Proving the ground-state spin of a dimer of face-sharing t₂g ions with seven electrons as the hopping varies

The cluster has six orbitals and seven electrons, with model parameters in eV:
- ions A and B: orbitals a, e and e′ at ε = 0; U = 2, J = 0.3
Each atom has Σ εᵢnᵢ + U Σ nᵢ↑nᵢ↓, plus Kanamori's (U − 5J/2)nᵢnⱼ − 2J Sᵢ·Sⱼ + J(c†ᵢ↑c†ᵢ↓cⱼ↓cⱼ↑ + h.c.) for each pair of its orbitals. The hopping −t Σσ (c†ᵢσ cⱼσ + h.c.) has t = 1 for A(a)–B(a); t = −0.25 for A(e)–B(e) and A(e′)–B(e′).

Let H(λ) be this Hamiltonian with every hopping multiplied by λ. E(S) is the finite model's lowest energy with seven electrons and total spin S. Which spin is lowest at each point of 0.2 ≤ λ ≤ 1?

Lower bounds are rounded down (after a tiny safety margin that can shift even round values), intervals where the spin is proved are rounded inwards, and those that contain a crossing outwards. Percentages come from the printed intervals.

Values on a grid prove nothing in between, but each E is a minimum of functions linear in λ, and so is concave. It therefore lies above the chord through any two lower bounds, between their points, and below the straight line ⟨H(λ)⟩ of any one trial state, whose slope is that state's hopping energy per unit λ. The lower bounds below come from verified Cholesky factorizations (the numbers of multiplets are 210 for S = 1/2 and six for S = 5/2; 0.2 s in all), and the lines from the lowest state at each point, rounded upwards.

λ | E(1/2) ≥ | line above E(1/2) | E(5/2) ≥ | line above E(5/2) | other spins ≥
0.2 | 11.2920 | 11.4354 − 0.7164λ | 11.1999 | 11.4001 − 0.9999λ | 11.2428
0.5 | 10.9699 | 11.7193 − 1.4985λ | 10.8999 | 11.4001 − 0.9999λ | 10.9508
0.61 | 10.7942 | 11.8248 − 1.6893λ | 10.7899 | 11.4001 − 0.9999λ | 10.8336
0.7 | 10.6362 | 11.9094 − 1.8186λ | 10.6999 | 11.4001 − 0.9999λ | 10.7104
1 | 10.0408 | 12.1636 − 2.1226λ | 10.3999 | 11.4001 − 0.9999λ | 10.1635

The lines above E(1/2) from λ = 0.7 and 1 meet at λ ≈ 0.8362, at a height of 10.3887. The nearest rival chord, under the other spins, is at 10.4621 there and clears both ends too, so S = 1/2 on that whole interval. Between λ = 0.61 and 0.7, the chord under E(1/2) minus the line 11.4001 − 0.9999λ above E(5/2) goes from 0.004039 to −0.06397, which gives S = 5/2 from 0.61 up to 0.6153. Between λ = 0.7 and 0.61, the chord under E(5/2) minus the line 11.9094 − 1.8186λ above E(1/2) goes from 0.06352 to −0.010154, which gives S = 1/2 from 0.7 down to 0.623. The points were chosen one at a time, each near the middle of a long stretch that was still open. Using every interval's chords and the lines from its two ends, they decide this much:

point added | proved | share of the range left open
0.2 and 1 | S = 5/2 on (0.2, 0.322); S = 1/2 on (0.842, 1) | 65%
0.5 | S = 5/2 on (0.2, 0.581); S = 1/2 on (0.777, 1) | 25%
0.7 | S = 5/2 on (0.2, 0.604); S = 1/2 on (0.623, 1) | 2.4%
0.61 | S = 5/2 on (0.2, 0.6153); S = 1/2 on (0.6165, 1) | 0.15%

The sextet and the doublet cross somewhere in 0.6153 ≤ λ ≤ 0.6165. At λ = 0.61 their lines' slopes are −0.9999 and −1.6893, so raising λ favours the doublet.